Four strictly correlated electrons in a dot of 14 squares

In the continuous plane, the density ρ is constant on unit squares, listed with their lowest corners: A (6,0) 0.2, B (0,1) 0.1, C (1,1) 0.1, D (3,1) 0.2, E (4,1) 0.3, F (5,1) 0.4, G (6,1) 0.3, H (2,2) 0.15, J (3,2) 0.2, K (4,2) 0.4, L (5,2) 0.95, M (6,2) 0.4, P (2,3) 0.15, Q (3,3) 0.15. Pairs at distance d repel with w = 1/d. V is the least mean repulsion of any plan, a joint distribution of the 4 positions with density ρ.

Bounds on V are rounded outwards (lower ones down, upper ones up). Gaps come from the printed numbers.

With ∫rρ = (19.3, 8.5) and ∫r²ρ ≈ 122.567, the mean d² of a pair is at most (2/3)(122.567 − 444.74/4) = 7.588, which would need a fixed centre of mass. As w is falling and convex in d², V ≥ 2.178.

A plan on cell centres becomes a continuous one, with the same distances, when all particles slide together across their cells. This one gives V ≤ 3.258:
probability | cells | d² | repulsion, rounded
0.1 | ADKL | 10, 8, 5, 2, 5, 1 | 0.316 + 0.354 + 0.447 + 0.707 + 0.447 + 1.000 = 3.271
0.1 | AHKL | 20, 8, 5, 4, 9, 1 | 0.224 + 0.354 + 0.447 + 0.500 + 0.333 + 1.000 = 2.858
0.05 | BFKL | 25, 17, 26, 2, 1, 1 | 0.200 + 0.243 + 0.196 + 0.707 + 1.000 + 1.000 = 3.346
0.05 | BFKM | 25, 17, 37, 2, 2, 4 | 0.200 + 0.243 + 0.164 + 0.707 + 0.707 + 0.500 = 2.521
0.1 | CGKL | 25, 10, 17, 5, 2, 1 | 0.200 + 0.316 + 0.243 + 0.447 + 0.707 + 1.000 = 2.913
0.05 | DFLM | 4, 5, 10, 1, 2, 1 | 0.500 + 0.447 + 0.316 + 1.000 + 0.707 + 1.000 = 3.970
0.05 | DFLQ | 4, 5, 4, 1, 8, 5 | 0.500 + 0.447 + 0.500 + 1.000 + 0.354 + 0.447 = 3.248
0.1 | EGLP | 4, 2, 8, 2, 20, 10 | 0.500 + 0.707 + 0.354 + 0.707 + 0.224 + 0.316 = 2.808
0.1 | EGLQ | 4, 2, 5, 2, 13, 5 | 0.500 + 0.707 + 0.447 + 0.707 + 0.277 + 0.447 = 3.085
0.05 | EHLM | 5, 2, 5, 9, 16, 1 | 0.447 + 0.707 + 0.447 + 0.333 + 0.250 + 1.000 = 3.184
0.05 | ELMP | 2, 5, 8, 1, 10, 17 | 0.707 + 0.447 + 0.354 + 1.000 + 0.316 + 0.243 = 3.067
0.2 | FJLM | 5, 1, 2, 4, 9, 1 | 0.447 + 1.000 + 0.707 + 0.500 + 0.333 + 1.000 = 3.987

For a lower bound, take any plan and round each coordinate up or down at random, independently and without bias, to a mesh of spacing h. That adds a variance of h²/6 on average, so if w″ ≤ κ the repulsion rises by at most κh²/6 for each pair and axis, or 2κh² in all. Lowering 1/d to (3c² − d²)/(2c³) for d < c makes κ = 2/c³. Whatever the plan, each cell's weight goes equally to its corners, giving node occupations m. So for any potential u on the nodes, the rounded plan costs at least the mesh bound, Σmu + min(repulsion − Σu), minimized over all their configurations. For h = 1 and c = 2.2, with an optimal u rounded:
y = 0, x = 6, 7: m = 0.05, 0.05; u = 0.532, 0.373
y = 1, x = 0, 1, 2, 3, 4, 5, 6, 7: m = 0.025, 0.05, 0.025, 0.05, 0.125, 0.175, 0.225, 0.125; u = 0, 0.119, 0.288, 0.526, 0.807, 0.948, 0.862, 0.582
y = 2, x = 0, 1, 2, 3, 4, 5, 6, 7: m = 0.025, 0.05, 0.0625, 0.1375, 0.275, 0.5125, 0.5125, 0.175; u = 0.015, 0.143, 0.346, 0.678, 0.993, 1.152, 1.025, 0.706
y = 3, x = 2, 3, 4, 5, 6, 7: m = 0.075, 0.1625, 0.1875, 0.3375, 0.3375, 0.1; u = 0.314, 0.612, 0.903, 1.027, 0.914, 0.6
y = 4, x = 2, 3, 4: m = 0.0375, 0.075, 0.0375; u = 0.226, 0.416, 0.586
Rounded down, Σmu is 3.3219 and the minimum is −0.8264, with particles at (4, 1), (7, 1), (5, 3) and (5, 3).

Finer meshes, with upper bounds from sliding plans across cells of side h (the best of which stands for V in gap/V), give
h | nodes | c | mesh bound | 2κh², rounded up | V ≥ | V ≤ | gap/V | time
1 | 27 | 2.2 | 2.495 | 0.376 | 2.119 | 3.258 | 38% | 0.07 s
1/2 | 81 | 1.7 | 2.759 | 0.204 | 2.555 | 3.010 | 15% | 2 s

Averages over the finest plan (uncertified):
one electron in | the others' centre | nearest neighbour
A, around (6.5, 0.5) | (4.7, 2.4) | 2.0
B, around (0.5, 1.5) | (5.1, 2.1) | 3.9
C, around (1.5, 1.5) | (5.2, 2.3) | 2.9
D, around (3.5, 1.5) | (5.6, 2.2) | 1.9
E, around (4.5, 1.5) | (4.9, 2.6) | 1.5
F, around (5.5, 1.5) | (4.4, 2.3) | 1.2
G, around (6.5, 1.5) | (4.3, 2.5) | 1.5
H, around (2.5, 2.5) | (5.7, 1.9) | 2.4
J, around (3.5, 2.5) | (5.9, 1.9) | 1.8
K, around (4.5, 2.5) | (4.6, 1.8) | 1.3
L, around (5.5, 2.5) | (4.6, 2.0) | 1.2
M, around (6.5, 2.5) | (4.5, 2.1) | 1.3
P, around (2.5, 3.5) | (5.3, 2.0) | 2.8
Q, around (3.5, 3.5) | (5.4, 1.9) | 2.1